Ising triangular-lattice fragment of four spins with a mode that stretches one bond

With Pauli matrices X, Y, Z, and no cut-off on the quanta, whose energy is the unit,
H = h + a†a + gV(a + a†), g = 1,
h = 0.5(X₁ + X₂ + X₃ + X₄) − 0.5(Z₁Z₂ + Z₂Z₃ + Z₂Z₄ + Z₃Z₄),
V = Z₂Z₃.
Enclose the lowest energy E.

Bounds are rounded outwards (lower ones down, upper ones up). Gaps come from the printed numbers.

h has the lowest level −2.6545. With |A|² = A†A, dropping |a + gV|² leaves h − V² ≥ −3.655, where
V² = 1.
The bound ignores the commutators
C = [h, V] = −i(Y₂Z₃ + Z₂Y₃),
D = [V, C] = −2(X₂ + X₃),
C†C = 2 + 2X₂X₃.

Eigenstates have ⟨[H, Va]⟩ = ⟨(C − V)a − gV²⟩ = 0. Adding cg times this and its adjoint turns the square into |a + g(1 − c)V − gcC|², and leaves h − g²[(1 + c²)V² − c(1 − c)D + c²C†C]. Its lowest level, a lower bound on E for any c, is at least −3.559 at c = 0.05, −3.508 at 0.1, −3.497 at 0.15, −3.523 at 0.2 and −3.583 at 0.25 (near the best of eleven values tried, 6 ms in all). For c = 0.15 the operator is
h − 1.0225V² + 0.1275D − 0.0225C†C = −1.0675 + 0.5(X₁ + X₄) + 0.245(X₂ + X₃) − 0.5(Z₁Z₂ + Z₂Z₃ + Z₂Z₄ + Z₃Z₄) − 0.045X₂X₃.

The adiabatic bound works with the coordinate q = (a + a†)/2 instead. The zero-point energy of an oscillator of frequency κ gives a†a ≥ (1 − κ²)q² − (1 − κ)/2, and what is left can be minimized at each q. The lowest level of h + 2qV is concave in q, so it lies above its chords, and its slope is at most 2 in size. At q = −1.2, −1, …, 1.2 it is at least −4.825, −4.438, −4.056, −3.68, −3.314, −2.967, −2.655, −2.419, −2.33, −2.432, −2.672, −2.982, −3.327. With κ = 0.25 the worst piece is −2.503 + 1.935q + 0.9375q² − 0.375, at q ≈ −1.032, so E ≥ −3.877. A finer and wider grid gives −3.876 at κ = 0.25, and a coherent state at q = −0.95 gives E ≤ −3.439.

Ritz gives −3.142 with 1 quantum, −3.342 with 2, −3.4472 with 4 and −3.4560396 with 8. From below, E ≥ x if every 16×16 pivot Fₙ = h + n − x − (n + 1)g²VFₙ₊₁⁻¹V is positive, where a completed square shows Fₙ ≥ n/2 for large n. With that and Ritz at 19 quanta, E is in [−3.4560451, −3.4560450] (40 ms). Relative to the shift from h's level (≈ 0.802) the gaps are 25% (square), 5.1% (commutator) and 52% (adiabatic).

uncertified means | h | D | C†C
lowest level at c = 0 | −2.65 | 2.39 | 3.10
at c = 0.15 | −2.59 | 1.41 | 2.84
Ritz state, with ⟨a†a⟩ ≈ 0.88 | −2.53 | 1.07 | 2.81

As g varies, with the lower bounds on the left:
g | square | commutator (c) | adiabatic (κ) | E | coherent state
0.25 | −2.718 | −2.704 (0.2) | −2.855 (0.8) | [−2.697, −2.696] | −2.687
0.5 | −2.905 | −2.855 (0.15) | −3.111 (0.6) | [−2.830, −2.829] | −2.806
0.75 | −3.218 | −3.114 (0.15) | −3.443 (0.4) | [−3.076, −3.075] | −3.050
1 | −3.655 | −3.497 (0.15) | −3.876 (0.25) | [−3.457, −3.456] | −3.439
1.5 | −4.905 | −4.672 (0.1) | −5.109 (0.1) | [−4.642, −4.641] | −4.635
2 | −6.655 | −6.383 (0.05) | −6.848 (0.05) | [−6.365, −6.364] | −6.362